Boundary terms in a cluster bound for the extended Hubbard model on the dimerized chain at n = 1

Spin-½ electrons move on an infinite one-dimensional lattice with sites A and B in each cell. Each cell's bonds, with the far end's cell offset in brackets, are of two types:
  α (strong): A–B, with t = 1, V = 1
  β (weak): B–A(1), with t = 0.7, V = 0.7
Each site has two bonds.

  H = Σ_bonds [−t T_ij + V q_i q_j] + Σ_sites (U/2) q_i²,

with T_ij = Σ_σ (c†_iσ c_jσ + h.c.) and q_i = n_i − 1. Here U = 12. There is n = 1 electron per site, and e is the ground-state energy per site.

Take the cluster A0 B0 A1 B1 A2 B2, with sites numbered 1 to 6 in that order. Sites are named by position, so B1 is site B of cell 1. Which equalities between the means of equivalent operators raise its lower bound on e most, starting from equal weights?

Bounds are rounded outwards (lower ones down, upper ones up). Gaps and percentages come from the printed numbers.

Averaging a ground state over the lattice's symmetries keeps its energy and gives equivalent terms equal means. All sites are equivalent. So if a cluster operator h has the same total coefficient, for each type of term, as one cell of H, then 2e = ⟨h⟩, which is at least the lowest level λ of h over all sectors of particle number and Sᶻ. Particle–hole symmetry makes a chemical potential unnecessary. A cluster's means refer to the lowest state of h, or to a mixture if there are several. The cluster has the bonds α 12 34 56, β 23 45. Equal weights give
  h = −(1/3)(T_12 + T_34 + T_56) − 0.35(T_23 + T_45) + 2(q_1² + q_2² + q_3² + q_4² + q_5² + q_6²) + (1/3)(q_1 q_2 + q_3 q_4 + q_5 q_6) + 0.35(q_2 q_3 + q_4 q_5),
and e ≥ −0.226134. The largest sector has 400 states. Some of the means that should agree are (uncertified)
  q_1² 0.027, q_2² 0.045, q_3² 0.043;
  T_12 0.611, T_34 0.562.

Upper bounds come from trial states. Uncorrelated sites, filled at random so as to minimize just the on-site terms, have energy 0. A Hartree–Fock state (local spins up to 0.49, hardly any net spin) gives e ≤ −0.133512. Matrix-product states of bond dimension 16 and 40 give e ≤ −0.201951 and −0.201955. A gap is the distance from a lower bound to −0.201955, relative to the energy 0.201955 gained over the uncorrelated sites.

If operators F and G are equivalent in the lattice, a multiple of F − G may be added to h, and the best one forces ⟨F⟩ = ⟨G⟩. Below, operators are averaged over the permutations generated by (1 6)(2 5)(3 4). We write S_i for the spin at i, Y_ij = Σ_σ (c†_iσ c_jσ + h.c.)(n_i,−σ − n_j,−σ)² and S_ij = ½ c†_i σ c_j + h.c. (σ being the Pauli matrices). For the five types of operator whose means disagree most, among simple ones on up to three orbitals, imposing just the most violated relation gives
  S_3·S_4 − S_1·S_2, with mean 0.074: e ≥ −0.222564;
  Y_12 − Y_34, with mean 0.055: e ≥ −0.225823;
  T_12 − T_34, with mean 0.049: e ≥ −0.225893;
  S_1·S_3 − S_2·S_4, with mean 0.030: e ≥ −0.224282;
  q_2² − q_1², with mean 0.018: e ≥ −0.206477.
Each step below makes such trials and keeps the best, reoptimizing all coefficients. An arrow is a translation, and ~ another symmetry.
step | F | G | their sites | ⟨F⟩, ⟨G⟩ before | both after | lower bound | its rise as a share of the starting gap
1 | q_2² | q_1² | B0 ~ A0 | 0.045, 0.027 | 0.036 | −0.206477 | 81%
2 | S_3·S_4 | S_1·S_2 | A1 B1 → A0 B0 | −0.652, −0.684 | −0.681 | −0.204676 | 7.4%
3 | S_3·S_24 | S_2·S_13 | A1 B0 B1 ~ B0 A0 A1 | −0.026, −0.065 | −0.035 | −0.203586 | 4.5%
4 | Y_12 | Y_34 | A0 B0 → A1 B1 | 0.666, 0.634 | 0.654 | −0.203494 | 0.4%

At step 3 the largest mismatch, 0.043 between T_12 and T_34, would have gained 0.000166, against 0.001090 for the one kept. Steps 2, 3 and 4 bring in operators that h did not contain. Rounded to three decimals, the final certificate adds to h
  4.011(q_2² − q_1²) + 0.177(S_3·S_4 − S_1·S_2) + 0.107(S_3·S_24 − S_2·S_13) + 0.012(Y_12 − Y_34).
With 0, 1, 2, … electrons the lowest levels are about 13.70, 8.92, 4.15, 1.48, −0.388, −0.394, −0.407, −0.394, −0.388, 1.48, 4.15, 8.92, 13.70. The proved minimum gives e ≥ −0.406988/2 = −0.203494.

Optimizing the weights of H's terms imposes 4 relations and gives −0.203094. Whole families, with P_ij = c†_i↑ c†_i↓ c_j↓ c_j↑ + h.c., X_ij = Σ_σ (c†_iσ c_jσ + h.c.)(n_i,−σ − ½) and R_kij = c†_k↑ c†_k↓ (c_i↓ c_j↑ + c_j↓ c_i↑) + h.c., add to that:
family | more relations | lower bound | share of that gap closed
+ Y_ij | 1 | −0.202939 | 14%
+ S_k·S_ij | 2 | −0.202957 | 12%
+ S_i·S_j | 2 | −0.202968 | 11%
+ q_k² T_ij | 4 | −0.202969 | 11%
+ q_k² S_i·S_j | 6 | −0.202977 | 10%
+ X_ij | 2 | −0.202995 | 8.7%
+ P_ij | 2 | −0.203007 | 7.6%
+ q_k T_ij | 2 | −0.203021 | 6.4%
+ q_i² q_j² | 2 | −0.203023 | 6.2%
+ R_kij | 2 | −0.203024 | 6.1%
+ q_i q_j | 1 | −0.203040 | 4.7%
+ the families on up to two orbitals together | 10 | −0.202931 | 14%
+ the families on up to three orbitals together | 26 | −0.202925 | 15%
The first eight families' largest mismatches at the optimized weights are Y_12 0.654 against Y_34 0.652; S_2·S_13 −0.023 against S_3·S_24 −0.032; S_3·S_4 −0.681 against S_1·S_2 −0.687; q_3² T_14 −0.009 against q_2² T_14 −0.010; q_3² S_4·S_5 −0.001 against q_1² S_2·S_3 −0.002; X_24 0.024 against X_31 0.020; P_13 −0.0002 against P_24 −0.0004; q_3 T_24 −0.025 against q_2 T_13 −0.026.
The last row took 0.3 s from a warm start, and the four chosen relations reach 98% of its gain over their starting point.

Result: −0.202925 ≤ e ≤ −0.201955, a gap of 0.48%. The lower bound comes from adding the families on up to three orbitals together, by a separate certificate that is not shown. The best mean-field energy found, −0.133512, is too high by 0.068443 to 0.069413.